Thermal correlation of the spin-½ XXZ model on the PtS net at T = 16

The infinite PtS net has sites A, B, C and D in each cell (x,y,z). The bonds are A–B, A–B(−1,0,0), A–D(0,0,−1), A–D(−1,0,−1), B–C, B–C(0,−1,0), C–D, C–D(0,1,0) and their translates, where a bare letter means cell 0. Each site has Pauli matrices X, Y, Z, and H is the sum of XᵢXⱼ + YᵢYⱼ − 2 ZᵢZⱼ over bonds. Bound ⟨Z₁Z₂⟩, where spin 1 is on A and spin 2 is on B, in any equilibrium state at temperature T = 16 that has all of H's symmetries.

Bounds are rounded outwards (lower ones down, upper ones up), unless marked "about". Gaps come from the printed numbers.

In equilibrium no local operator a can lower the free energy, which gives the energy–entropy balance ⟨a†[H,a]⟩/T ≥ ⟨a†a⟩ ln(⟨a†a⟩/⟨aa†⟩). The right side is convex, and so at least its tangent (1 + t)⟨a†a⟩ − c⟨aa†⟩ whenever c ≥ eᵗ.

Number the nearby sites 3 = B(−1,0,0), 4 = D(0,0,−1), 5 = D(−1,0,−1), 6 = A(1,0,0), 7 = C, 8 = C(0,−1,0). Then [H, X₁] = −2iZ₁Y₂ − 4iY₁Z₂ − 2iZ₁Y₃ − 4iY₁Z₃ − 2iZ₁Y₄ − 4iY₁Z₄ − 2iZ₁Y₅ − 4iY₁Z₅ and [H, Z₁] = −2iY₁X₂ + 2iX₁Y₂ − 2iY₁X₃ + 2iX₁Y₃ − 2iY₁X₄ + 2iX₁Y₄ − 2iY₁X₅ + 2iX₁Y₅, and so on. Symmetry, with complex conjugation, reduces the averages needed below to m₁ = ⟨Z₁Z₂⟩, m₂ = ⟨X₁X₂⟩, m₃ = ⟨Z₁Z₆⟩, m₄ = ⟨Z₁Z₇⟩, m₅ = ⟨Z₂Z₃⟩, m₆ = ⟨Z₂Z₄⟩, m₇ = ⟨Z₂Z₅⟩, m₈ = ⟨X₁X₆⟩, m₉ = ⟨X₁X₇⟩, m₁₀ = ⟨X₂X₃⟩, m₁₁ = ⟨X₂X₄⟩ and m₁₂ = ⟨X₂X₅⟩. Each inequality is scaled to whole numbers.

For a lower bound:
a = X₁X₂ − Y₁Y₂ has ⟨a†a⟩ = 2 + 2m₁, ⟨aa†⟩ = 2 + 2m₁ and ⟨a†[H,a]⟩ = 48m₁ − 24m₂ + 8m₃ + 16m₄ + 8m₅ + 8m₆ + 8m₇, and with t = 0, c = 1 gives 6m₁ − 3m₂ + m₃ + 2m₄ + m₅ + m₆ + m₇ ≥ 0.
a = X₂ − X₁ − iY₁Z₂ has ⟨a†a⟩ = 3 − 2m₁ − 4m₂, ⟨aa†⟩ = 3 + 2m₁ and ⟨a†[H,a]⟩ = −4 + 44m₁ − 24m₂ − 8m₅ − 8m₆ − 8m₇ + 4m₈ + 8m₉, and with t = 1/8, c = 17/15 gives −27 + 872m₁ + 360m₂ − 60m₅ − 60m₆ − 60m₇ + 30m₈ + 60m₉ ≥ 0.
a = X₂ − X₁ + iZ₁Y₂ has ⟨a†a⟩ = 3 − 2m₁ − 4m₂, ⟨aa†⟩ = 3 + 2m₁ and ⟨a†[H,a]⟩ = −4 + 44m₁ − 24m₂ − 8m₃ − 16m₄ + 4m₁₀ + 4m₁₁ + 4m₁₂, and with t = 1/8, c = 17/15 gives −27 + 872m₁ + 360m₂ − 60m₃ − 120m₄ + 30m₁₀ + 30m₁₁ + 30m₁₂ ≥ 0.
a = X₂ + X₁ + iY₁Z₂ + iZ₁Y₂ has ⟨a†a⟩ = 4 − 4m₁ + 8m₂, ⟨aa†⟩ = 4 + 4m₁ and ⟨a†[H,a]⟩ = −24 + 72m₁ − 96m₂ − 8m₃ − 16m₄ − 8m₅ − 8m₆ − 8m₇ − 8m₈ − 16m₉ − 8m₁₀ − 8m₁₁ − 8m₁₂, and with t = −1/4, c = 11/14 gives −19 + 149m₁ − 168m₂ − 7m₃ − 14m₄ − 7m₅ − 7m₆ − 7m₇ − 7m₈ − 14m₉ − 7m₁₀ − 7m₁₁ − 7m₁₂ ≥ 0.
Added with weights 77, 1, 1, 3, these make −111 + 2653m₁ − 15m₂ − 4m₃ − 8m₄ − 4m₅ − 4m₆ − 4m₇ + 9m₈ + 18m₉ + 9m₁₀ + 9m₁₁ + 9m₁₂ ≥ 0. As no m exceeds 1 in size, m₁ ≥ 18/2653, about 0.007.

For an upper bound:
a = X₁X₂ + Y₁Y₂ has ⟨a†a⟩ = 2 − 2m₁, ⟨aa†⟩ = 2 − 2m₁ and ⟨a†[H,a]⟩ = 48m₁ − 24m₂ − 8m₃ − 16m₄ − 8m₅ − 8m₆ − 8m₇, and with t = 0, c = 1 gives 6m₁ − 3m₂ − m₃ − 2m₄ − m₅ − m₆ − m₇ ≥ 0.
a = X₂ − X₁ + iY₁Z₂ − iZ₁Y₂ has ⟨a†a⟩ = 4 + 4m₁, ⟨aa†⟩ = 4 − 4m₁ − 8m₂ and ⟨a†[H,a]⟩ = 8 + 56m₁ − 48m₂ + 8m₃ + 16m₄ + 8m₅ + 8m₆ + 8m₇, and with t = 1/2, c = 5/3 gives 7 − 55m₁ − 98m₂ + 3m₃ + 6m₄ + 3m₅ + 3m₆ + 3m₇ ≥ 0.
a = X₂ + X₁ − iY₁Z₂ − iZ₁Y₂ has ⟨a†a⟩ = 4 + 4m₁, ⟨aa†⟩ = 4 − 4m₁ + 8m₂ and ⟨a†[H,a]⟩ = 24 + 72m₁ − 48m₂ + 8m₃ + 16m₄ + 8m₅ + 8m₆ + 8m₇, and with t = 1, c = 11/4 gives 9 − 29m₁ + 38m₂ + m₃ + 2m₄ + m₅ + m₆ + m₇ ≥ 0.
Added with weights 67, 11, 34, these make 383 − 1189m₁ + 13m₂ ≥ 0. As no m exceeds 1 in size, m₁ ≤ 396/1189, about 0.333.

Imposing this for every a on k connected sites, at 12 equally spaced t up to ±0.6875, with stationarity and positive density matrices on k + 1 sites, is a semidefinite program. Gaps are relative to a 14-site cluster's uncertified 0.12.
k | shapes of k sites | unknown averages | m₁ ≥ | m₁ ≤ | gap | time
1 | 2 | 2 | −0.336 | 1.000 | 1113% | 0.08 s
2 | 1 | 12 | 0.039 | 0.307 | 223% | 0.1 s
3 | 5 | 101 | 0.070 | 0.233 | 136% | 4 s

At k = 3, the range is [−1.000, 1.000] without the balance inequalities, [0.069, 0.623] with only the negative t, [0.064, 0.235] with only the positive t, and [0.068, 0.242] with four t up to ±0.5625. Leaving out stationarity changes neither end by as much as 0.001. At other temperatures, with the t spaced to suit, it is [0.027, 0.036] at T = 64, [0.047, 0.084] at T = 32, [0.073, 0.627] at T = 8 and [0.020, 0.955] at T = 4.